Nucleation of superconductivity at a surface in a uniform magnetic field

The linearized Ginzburg–Landau operator H = −∂²/∂x² + (−i∂/∂y − A(x))² acts in the continuum half-plane, with ∂ψ/∂x = 0 at x = 0. The field B = A′ is 1 for x > 0, and A(0) = 0. Enclose E, the bottom of the spectrum.

Bounds are rounded outwards (lower ones down, upper ones up), and the least values of G and the parabolas' minima are rounded down. Gaps come from the printed numbers.

Here A = x. For ψ = e^(iky)f(x), the potential for f is (A − k)², with lowest level E(k).

From above, take f = 15 − 2x − x² on 0 < x < 3, and 0 elsewhere.
x | ∫f² | ∫f′² | ∫Af² | ∫A²f²
0 to 3 | 1503/5 | 84 | 2619/10 | 12069/35
The best k is ⟨A⟩ ≈ 0.87126, with energy 0.2794 + 1.1471 − 0.7591, so E ≤ 0.668.

At k = 0.8, for any continuous F, expanding ∫(f′ + Ff)² ≥ 0 bounds E(k) by the least of G = F′ − F² + (A − 0.8)².
x | F | G | least
0 to 0.25 | 0.2x | 0.84 − 1.6x + 0.96x² | 0.500
0.25 to 0.5 | −0.06 + 0.44x | 1.0764 − 1.5472x + 0.8064x² | 0.504
0.5 to 0.75 | −0.14 + 0.6x | 1.2204 − 1.432x + 0.64x² | 0.506
0.75 to 1 | −0.23 + 0.72x | 1.3071 − 1.2688x + 0.4816x² | 0.519
1 to 1.25 | −0.27 + 0.76x | 1.3271 − 1.1896x + 0.4224x² | 0.500
1.25 to 1.5 | −0.32 + 0.8x | 1.3376 − 1.088x + 0.36x² | 0.515
1.5 to 1.75 | −0.32 + 0.8x | 1.3376 − 1.088x + 0.36x² | 0.515
1.75 to 2 | −0.25 + 0.76x | 1.3375 − 1.22x + 0.4224x² | 0.496
above 2 | −0.53 + 0.9x | 1.2591 − 0.646x + 0.19x² | 0.727
The boundary term has the right sign, as F(0) = 0 ≥ 0, so E(0.8) ≥ 0.496, against an uncertified estimate of 0.591.

Outside −2.5 ≤ k ≤ 2.5, |A − k| ≥ 2.5 at x = 0. Any zero of A − k then has 2.5 magnetic lengths of uniform field on each side. Cut out with Neumann ends, that oscillator starts above 0.98|B|, and the potential is higher everywhere else, so E(k) ≥ 0.98. In between, E(k) − k² is a minimum of functions linear in k, so it's concave and lies above its chords. Fine step potentials bound E(k) at each node:
k | E(k) ≥ | parabola below E back to the last node (rounded) | its minimum
−2.5 | 9.465 | – | –
0.3 | 0.734 | k² − 0.9182k + 0.9195 | 0.734 at 0.3
0.7 | 0.592 | k² − 1.3550k + 1.0505 | 0.591 at 0.68
0.81 | 0.591 | k² − 1.5191k + 1.1654 | 0.588 at 0.76
1 | 0.618 | k² − 1.6679k + 1.2859 | 0.590 at 0.83
1.6 | 0.840 | k² − 2.2300k + 1.8480 | 0.604 at 1.12
2.5 | 0.993 | k² − 3.9300k + 4.5680 | 0.706 at 1.97
The weakest stretch, 0.7 to 0.81, gives E ≥ 0.588.

Finite elements at k = 0.768 give E ≤ 0.59014. Adding nodes where the bound is weakest, with each E(k) bounded to five places:
nodes | weakest k | lower | gap/max abs(B) | seconds
2 | 0.85 | −1.8 | 2.4 | 0.5
4 | 0.51 | 0.38 | 0.21 | 0.8
7 | 0.76 | 0.5888 | 0.0013 | 1
9 | 0.77 | 0.59003 | 1.1e-4 | 1
With 9 nodes, the parabolas stay above the unrounded upper bound outside [0.7, 0.78], so any minimizing k lies there.

At k = 0.768, ⟨x⟩ ≈ 0.77, ⟨(A − k)²⟩ ≈ 0.295 and E″ ≈ 1.2 (uncertified). The band dips at least 0.409 below the bulk Landau level 1. The commutator bound H ≥ B ≥ 1 is false here, as it omits a boundary term. Since E is proportional to B, the surface's critical field is between 1.6945 and 1.6949 times the bulk's.